Sturmian bounds for HeH₅⁶⁺ as an uneven chain

Nuclei 1–6, of charges 1, 1, 1, 1, 2, 1, are fixed on the z axis at 0, 0.75, 1.25, 2, 2.75 and 3.5. An electron in ℝ³, at distances r₁, …, r₆ from them, has H = −½Δ − 1/r₁ − 1/r₂ − 1/r₃ − 1/r₄ − 2/r₅ − 1/r₆ in atomic units. We enclose its ground energy E.

Bounds are rounded outwards (lower ones down, upper ones up), and the ratios Mv/v up for E's lower bound and down for its upper one. Gaps and percentages of −E come from the printed bounds.

The point group is C∞v, and no two sites are equivalent. The table gives the distances Rᵢⱼ, the potential of the other charges Zⱼ, and ⟨H⟩ (rounded up) in each nucleus's own 1s orbital. Distances, overlaps and matrices are shown rounded, but used unrounded.
site | to 1 | to 2 | to 3 | to 4 | to 5 | to 6 | Σ Zⱼ/Rᵢⱼ | 1s energy
1 | 0 | 0.75 | 1.25 | 2 | 2.75 | 3.5 | 3.65 | −3.43
2 | 0.75 | 0 | 0.5 | 1.25 | 2 | 2.75 | 5.50 | −4.16
3 | 1.25 | 0.5 | 0 | 0.75 | 1.5 | 2.25 | 5.91 | −4.45
4 | 2 | 1.25 | 0.75 | 0 | 0.75 | 1.5 | 5.97 | −4.64
5 | 2.75 | 2 | 1.5 | 0.75 | 0 | 0.75 | 4.20 | −5.85
6 | 3.5 | 2.75 | 2.25 | 1.5 | 0.75 | 0 | 4.43 | −3.78
Site 5 gives E ≤ −5.85, and merging all 7 units of charge gives E ≥ −24.5.

In the inner product of −½Δ + k²/2, k/rᵢ = Σₙ Pᵢₙ/n, where Pᵢₙ projects on the n² Sturmians of shell n about site i (hydrogen orbitals, all with exponent k). So H ≥ −k²/2 exactly when K = Σ ZᵢPᵢₙ/n is at most k (Birman–Schwinger). Past shell N, replacing 1/n by 1/(N+1) raises K and gives a lower bound on E, while replacing it by 0 gives an upper bound. As Σₙ Pᵢₙ = 1, either leaves a finite matrix.

For N = 1, K ≤ 3.5 + ½Σ ZᵢPᵢ₁, and that sum's nonzero eigenvalues are those of Mᵢⱼ = S(Rᵢⱼ)Zⱼ, with the overlap S(R) = (1+kR)e^(−kR). For a positive v, the top one lies between the least and greatest (Mv)ᵢ/vᵢ (Collatz–Wielandt). At k = 4.6, S(0.5) = 0.331, S(0.75) = 0.141, S(1.25) = 0.021, S(1.5) = 0.0080, S(2) = 0.0010 and the rest are under 0.0005. Here are M and a v:
M | 1 | 2 | 3 | 4 | 5 | 6 | v | Mv/v
1 | 1 | 0.141 | 0.021 | 0.001 | <0.001 | <0.001 | 1 | 1.164
2 | 0.141 | 1 | 0.331 | 0.021 | 0.002 | <0.001 | 1 | 1.498
3 | 0.021 | 0.331 | 1 | 0.141 | 0.016 | <0.001 | 1 | 1.526
4 | 0.001 | 0.021 | 0.141 | 1 | 0.283 | 0.008 | 1 | 1.737
5 | <0.001 | 0.001 | 0.008 | 0.141 | 2 | 0.141 | 2 | 2.146
6 | <0.001 | <0.001 | <0.001 | 0.008 | 0.283 | 1 | 1 | 1.574
So K ≤ 3.5 + 2.146/2 ≤ 4.6, and E ≥ −10.58.
For the upper bound, K ≥ Σ ZᵢPᵢ₁. At k = 2.55, S(0.5) = 0.636, S(0.75) = 0.430, S(1.25) = 0.173, S(1.5) = 0.105, S(2) = 0.037, S(2.25) = 0.022, S(2.75) = 0.0072 and S(3.5) = 0.0013. Here are M and a v:
M | 1 | 2 | 3 | 4 | 5 | 6 | v | Mv/v
1 | 1 | 0.430 | 0.173 | 0.037 | 0.014 | 0.001 | 1 | 2.671
2 | 0.430 | 1 | 0.636 | 0.173 | 0.074 | 0.007 | 2 | 2.875
3 | 0.173 | 0.636 | 1 | 0.430 | 0.211 | 0.022 | 3 | 2.718
4 | 0.037 | 0.173 | 0.430 | 1 | 0.860 | 0.105 | 5 | 2.623
5 | 0.007 | 0.037 | 0.105 | 0.430 | 2 | 0.430 | 7 | 2.609
6 | 0.001 | 0.007 | 0.022 | 0.105 | 0.860 | 1 | 4 | 2.657
So K reaches 2.609 ≥ 2.55, and E ≤ −3.25125.

More shells, with k tuned, give these bounds in interval arithmetic. Only functions invariant under C∞v are needed, as the ground state is positive.
N | functions | tail 7/(N+1) | lower | upper | gap/(−E) | time
1 | 6 | 7/2 | −10.4 | −3.3 | 115% | 40 ms
2 | 18 | 7/3 | −7.53 | −4.45 | 50% | 20 ms
3 | 36 | 7/4 | −6.72 | −5.25 | 24% | 20 ms
4 | 60 | 7/5 | −6.42 | −5.66 | 12% | 30 ms
6 | 126 | 1 | −6.25 | −6.02 | 3.7% | 40 ms
8 | 216 | 7/9 | −6.209 | −6.120 | 1.4% | 60 ms
12 | 468 | 7/13 | −6.190 | −6.164 | 0.42% | 0.2 s
16 | 816 | 7/17 | −6.185 | −6.173 | 0.19% | 0.6 s
20 | 1260 | 1/3 | −6.1831 | −6.1769 | 0.10% | 1.5 s
From N = 12 to 20 the gap falls like N^−2.8. The upper bound passes site 5's −5.85 by N = 6. An uncertified Ritz calculation in 303 Gaussians gives −6.1807.

A cut only misprices the weight beyond it. Here, uncertified, are the N = 20 trial state's weights ⟨Pᵢₙ⟩ in percent, the Gaussians' ⟨1/rᵢ⟩ = −∂E/∂Zᵢ, and the same derivative of the N = 2 lower bound.
site | n=1 | 2 | 3 | 4 | 5 | 6 | 7 | 8 | n>8 | ⟨1/rᵢ⟩ | at N=2
1 | 0.3 | 1.9 | 6.1 | 12.7 | 19.2 | 20.4 | 13.9 | 7.4 | 18.1 | 0.440 | 1.10
2 | 4.0 | 9.5 | 17.6 | 23.5 | 20.0 | 9.7 | 5.0 | 3.0 | 7.7 | 0.675 | 1.12
3 | 11.8 | 18.7 | 27.9 | 20.7 | 9.5 | 3.9 | 2.2 | 1.4 | 3.9 | 0.945 | 1.16
4 | 38.4 | 35.6 | 19.2 | 2.2 | 2.2 | 0.7 | 0.4 | 0.2 | 1.1 | 1.55 | 1.61
5 | 65.9 | 21.3 | 8.4 | 2.3 | 1.1 | 0.4 | 0.2 | 0.1 | 0.3 | 1.96 | 3.15
6 | 10.7 | 30.4 | 32.4 | 14.5 | 5.4 | 2.7 | 1.3 | 0.7 | 1.9 | 1.03 | 1.52
So ⟨−½Δ⟩ ≈ −6.181 + 0.440 + 0.675 + 0.945 + 1.55 + 2×1.96 + 1.03 ≈ 2.4. Cutting only some sites from 16 shells to 2 drops the lower bound from −6.185 to −6.615 for {1} (7.0% of −E), −6.466 for {2} (4.5%), −6.342 for {3} (2.5%), −6.279 for {6} (1.5%), −6.226 for {5} (0.66%) and −6.214 for {4} (0.47%).

Taking one nucleus away, with the others fixed, releases its repulsion less the rise in E:
removed | N | new E | repulsion lost | net energy released
1 | 16 | [−5.7612, −5.7542] | [3.6463, 3.6464] | [3.217, 3.231]
2 | 16 | [−5.582, −5.570] | [5.4969, 5.4970] | [4.883, 4.903]
3 | 16 | [−5.374, −5.360] | [5.9111, 5.9112] | [5.088, 5.109]
4 | 16 | [−4.815, −4.801] | [5.9666, 5.9667] | [4.584, 4.605]
5 | 16 | [−4.1166, −4.1136] | [8.3939, 8.3940] | [6.3244, 6.3337]
6 | 16 | [−5.3142, −5.3075] | [4.4271, 4.4272] | [3.551, 3.565]
Losing nucleus 5 provably releases most among these.